Anharmonic zero-point energy of singlet ClPbBr

In dimensionless normal coordinates q ∈ ℝ³, without rotational and Coriolis terms, model singlet ClPbBr by H = Σωᵢ(pᵢ² + qᵢ²)/2 + V₃ + V₄ + 0.002Σqᵢ⁶, with pᵢ = −i∂ᵢ. In cm⁻¹, ω₁ = 304 (Pb–Cl stretch), ω₂ = 204 (Pb–Br stretch) and ω₃ = 80 (bend), and

V₃ = −12q₁³ + 3.2q₁²q₂ − 3.1q₁q₂q₃ + 6.3q₁q₃² − 6.9q₂³ − 1.5q₃³,
V₄ = 0.64q₁⁴ − 0.044q₁²q₂² − 1.3q₁²q₃² + 0.24q₂⁴ − 0.22q₂²q₃² + 0.15q₃⁴.

These are the leading terms, rounded, of a fit to B3LYP/def2-TZVPP gradients, and the sextic wall is added by hand. Bound the lowest eigenvalue E. All claims are about this model, not about experiment.

Bounds, including any figure marked "at least", are rounded outwards (lower ones down, upper ones up), and the threshold for t is rounded up. Widths and percentages come from the printed numbers.

The wall is needed. Without it, the potential along q = t(1, 0, 1) is 192t² − 7.2t³ − 0.51t⁴, negative beyond t = 13.6, so a wave packet moved out there has arbitrarily low energy.

The harmonic ground state has energy 294, plus ¾(0.64 + 0.24 + 0.15) + ¼(−0.044 − 1.3 − 0.22) = 0.3815 from V₄ and 0.01125 from the wall. So E ≤ 294.39275. At second order, V₃'s mean slopes lower this by 14.85²/608 + 8.75²/408 + 2.25²/160 = 0.5820, and its three-quantum states by 0.2104 (0.1184 from q₁³). The result, 293.6004, is no bound.

For polynomials Wᵢ(q), ‖(∂ᵢ + Wᵢ)ψ‖² ≥ 0 says that pᵢ² ≥ ∂ᵢWᵢ − Wᵢ². So E ≥ L if the potential plus Σωᵢ(∂ᵢWᵢ − Wᵢ²)/2 − L is a sum of squares. A semidefinite program finds W and a Gram matrix of size 20, which are then made exact and checked. The slack is the distance from L to the best upper bound, 293.6053, relative to the 0.787 by which the harmonic state lies above that.

terms in Wᵢ | coefficients | L | slack | time
linear | 12 | 226.5 | 8530% | 100 ms
linear, and qᵢ², qᵢ³ | 18 | 285.6 | 1020% | 100 ms
any quadratic (without qᵢ³) | 30 | 278.2 | 1960% | 100 ms
cubic in qᵢ and one other mode | 48 | 292.5 | 140% | 100 ms
any cubic | 60 | 293.580 | 3.2% | 200 ms

Ritz's method gives E ≤ 293.814 with up to 2 quanta (10 states), 293.6056 with up to 4 quanta (35 states) and 293.6053 with up to 6 quanta (84 states). Up to 14 quanta change none of these digits.

The last certificate's largest terms are

W₁ ≈ 0.9997q₁ − 0.0393q₁² − 0.0357 + 0.0131q₃² + 0.0069q₁q₂
W₂ ≈ 0.9994q₂ − 0.0338q₂² − 0.0285 + 0.0055q₁² − 0.0054q₁q₃
W₃ ≈ 0.9996q₃ + 0.0285q₁q₃ − 0.0197 − 0.0186q₃² − 0.0075q₁²q₃

To first order, −12q₁³ calls for 3·(−12)/912 = −0.039 as the coefficient of q₁² in W₁; the optimum has −0.039. The dual program is a relaxation: it minimizes the energy over moments of q that obey just these inequalities. The next table gives the fall in L when one Wᵢ alone is kept linear, and uncertified moments for linear W / cubic W / the best Ritz state.

mode | loss | ⟨q⟩ | ⟨q²⟩ | ⟨q⁴⟩
1 (304) | 26 | 0.019 / 0.049 / 0.049 | 0.657 / 0.505 / 0.505 | 72.29 / 0.69 / 0.77
2 (204) | 17 | 0.017 / 0.043 / 0.043 | 0.623 / 0.504 / 0.504 | 40.70 / 0.74 / 0.77
3 (80) | 2.1 | 0.001 / 0.028 / 0.028 | 0.701 / 0.503 / 0.503 | 57.24 / 0.76 / 0.76

Of the first row's slack, the second row (one-mode terms) removes 88%, and the fourth (those and pairs of modes) 98.4%. For this model of singlet ClPbBr, 293.580 ≤ E ≤ 293.6053, a width of 0.0086% of E. The harmonic value 294 is too high by at least 0.39, and the second-order one is not excluded. With the wall raised from 0.002, the same methods give [293.605, 293.629] (width 0.024) at 0.006 and [293.657, 293.710] (width 0.053) at 0.02.

Gaps and ratios use the printed bounds unless stated. Intermediate decimals and uncertified values are each rounded from full precision. The final lower bound is the row 'any cubic', and needs its whole certificate, not just the terms printed.